Closed walks for free fermions on a ring of ten sites

Each site has one fermion mode, and the number of particles is free. Enclose the lowest eigenvalue E₀ of
  (a) H = (−c₁†c₂ − c₁†c₁₀ − c₂†c₃ − c₃†c₄ − c₄†c₅ − c₅†c₆ − c₆†c₇ − c₇†c₈ − c₈†c₉ − c₉†c₁₀ + h.c.)
  (b) H = (−c₁†c₂ − c₁†c₁₀ − c₂†c₃ − c₃†c₄ − c₄†c₅ − c₅†c₆ − c₆†c₇ − c₇†c₈ − c₈†c₉ − c₉†c₁₀ + h.c.) + 2c₁†c₁ + 2c₂†c₂ + 2c₃†c₃ + 2c₄†c₄ + 2c₅†c₅ + 2c₆†c₆ + 2c₇†c₇ + 2c₈†c₈ + 2c₉†c₉ + 2c₁₀†c₁₀
  (c) H = (−c₁†c₂ − c₁†c₁₀ − c₂†c₃ − c₃†c₄ − c₄†c₅ − c₅†c₆ − c₆†c₇ − c₇†c₈ − c₈†c₉ − c₉†c₁₀ + h.c.) − c₁†c₁ − c₂†c₂ − c₃†c₃ − c₄†c₄ − c₅†c₅ − c₆†c₆ − c₇†c₇ − c₈†c₈ − c₉†c₉ − c₁₀†c₁₀

Bounds, including intermediate ones, are rounded outwards (lower ones down, upper ones up). Percentages come from the rounded numbers as printed.

(a) Let T be the one-particle matrix. Filling its negative levels gives E₀ = (tr T − S)/2, with S = tr |T|. S is bounded through the traces of powers of T, which are sums over closed walks. Here tr T = 0. Applied to each site's unit vector, T, T² and T³ give
  site 1 (and 2, 3, 4, 5, 6, 7, 8, 9, 10, in another order): (0, −1, 0, 0, 0, 0, 0, 0, 0, −1), (2, 0, 1, 0, 0, 0, 0, 0, 1, 0), (0, −3, 0, −1, 0, 0, 0, −1, 0, −3)
Their squared norms add up to tr T² = 10·2 = 20, tr T⁴ = 10·6 = 60 and tr T⁶ = 10·20 = 200. By Hölder's inequality, √((tr T²)³/tr T⁴) ≤ S ≤ √(n tr T²) for n sites. That is √(20³/60) ≤ S ≤ √(10·20), or 11.5470 ≤ S ≤ 14.1422.

By the rows' sums of absolute values, every level has a size x between 0 and 2. Sum over the levels a polynomial that is nonnegative there, and whose only odd power is x:
  (x − 1)²(2 − x)(x + 4) = −x⁴ + 11x² − 18x + 8, so S ≤ (−60 + 11·20 + 8·10)/18 = 40/3 ≤ 13.3334
  (x² − 3x + 2)²(x² + 6x + 11) = x⁶ − 12x⁴ + 75x² − 108x + 44, so S ≤ (200 − 12·60 + 75·20 + 44·10)/108 = 355/27 ≤ 13.1482
  x(2x − 3)²(2 − x)(20x² + 100x + 147) = −80x⁶ + 752x⁴ − 3051x² + 2646x, so S ≥ (80·200 − 752·60 + 3051·20)/2646 ≥ 12.0559
Finally, E₀ = −S/2.

Hence −6.5741 ≤ E₀ ≤ −6.0279, a gap of 9.1% of the upper bound's depth below the spectrum's mean (at 0). Numerically (uncertified) E₀ ≈ −6.4721, so the upper bound has 81% of the slack.

(b) Here tr T = 20. Applied to each site's unit vector, T, T² and T³ give
  site 1 (and 2, 3, 4, 5, 6, 7, 8, 9, 10): (2, −1, 0, 0, 0, 0, 0, 0, 0, −1), (6, −4, 1, 0, 0, 0, 0, 0, 1, −4), (20, −15, 6, −1, 0, 0, 0, −1, 6, −15)
So tr T² = 10·6 = 60, tr T⁴ = 10·70 = 700 and tr T⁶ = 10·924 = 9240. By Hölder's inequality, √(60³/700) ≤ S ≤ √(10·60), or 17.5662 ≤ S ≤ 24.4949.

Now x ≤ 4:
  (2x − 3)²(4 − x)(x + 7) = −4x⁴ + 139x² − 363x + 252, so S ≤ (−4·700 + 139·60 + 252·10)/363 = 8060/363 ≤ 22.2039
  (x² − 5x + 5)²(x² + 10x + 30) = x⁶ − 35x⁴ + 575x² − 1250x + 750, so S ≤ (9240 − 35·700 + 575·60 + 750·10)/1250 = 21.392
  x(x − 3)²(4 − x)(5x² + 50x + 147) = −5x⁶ + 188x⁴ − 3051x² + 5292x, so S ≥ (5·9240 − 188·700 + 3051·60)/5292 ≥ 18.4542
Finally, E₀ = (20 − S)/2.

Hence −0.696 ≤ E₀ ≤ 0.7729, a gap of 16% of the upper bound's depth below the spectrum's mean (at 10). Numerically E₀ ≈ 0.0000, so the upper bound has 53% of the slack.

(c) Here tr T = −10. Applied to each site's unit vector, T, T² and T³ give
  site 1 (and 2, 3, 4, 5, 6, 7, 8, 9, 10): (−1, −1, 0, 0, 0, 0, 0, 0, 0, −1), (3, 2, 1, 0, 0, 0, 0, 0, 1, 2), (−7, −6, −3, −1, 0, 0, 0, −1, −3, −6)
So tr T² = 10·3 = 30, tr T⁴ = 10·19 = 190 and tr T⁶ = 10·141 = 1410. By Hölder's inequality, √(30³/190) ≤ S ≤ √(10·30), or 11.9207 ≤ S ≤ 17.3206.

Now x ≤ 3:
  (x − 1)²(3 − x)(x + 5) = −x⁴ + 18x² − 32x + 15, so S ≤ (−190 + 18·30 + 15·10)/32 = 125/8 = 15.625
  (x² − 4x + 3)²(x² + 8x + 19) = x⁶ − 23x⁴ + 235x² − 384x + 171, so S ≤ (1410 − 23·190 + 235·30 + 171·10)/384 = 725/48 ≤ 15.1042
  x(x − 2)²(3 − x)(7x² + 49x + 100) = −7x⁶ + 131x⁴ − 1012x² + 1200x, so S ≥ (7·1410 − 131·190 + 1012·30)/1200 = 767/60 ≥ 12.7833
Finally, E₀ = (−10 − S)/2.

Hence −12.5521 ≤ E₀ ≤ −11.3916, a gap of 18% of the upper bound's depth below the spectrum's mean (at −5). Numerically E₀ ≈ −12.2361, so the upper bound has 73% of the slack.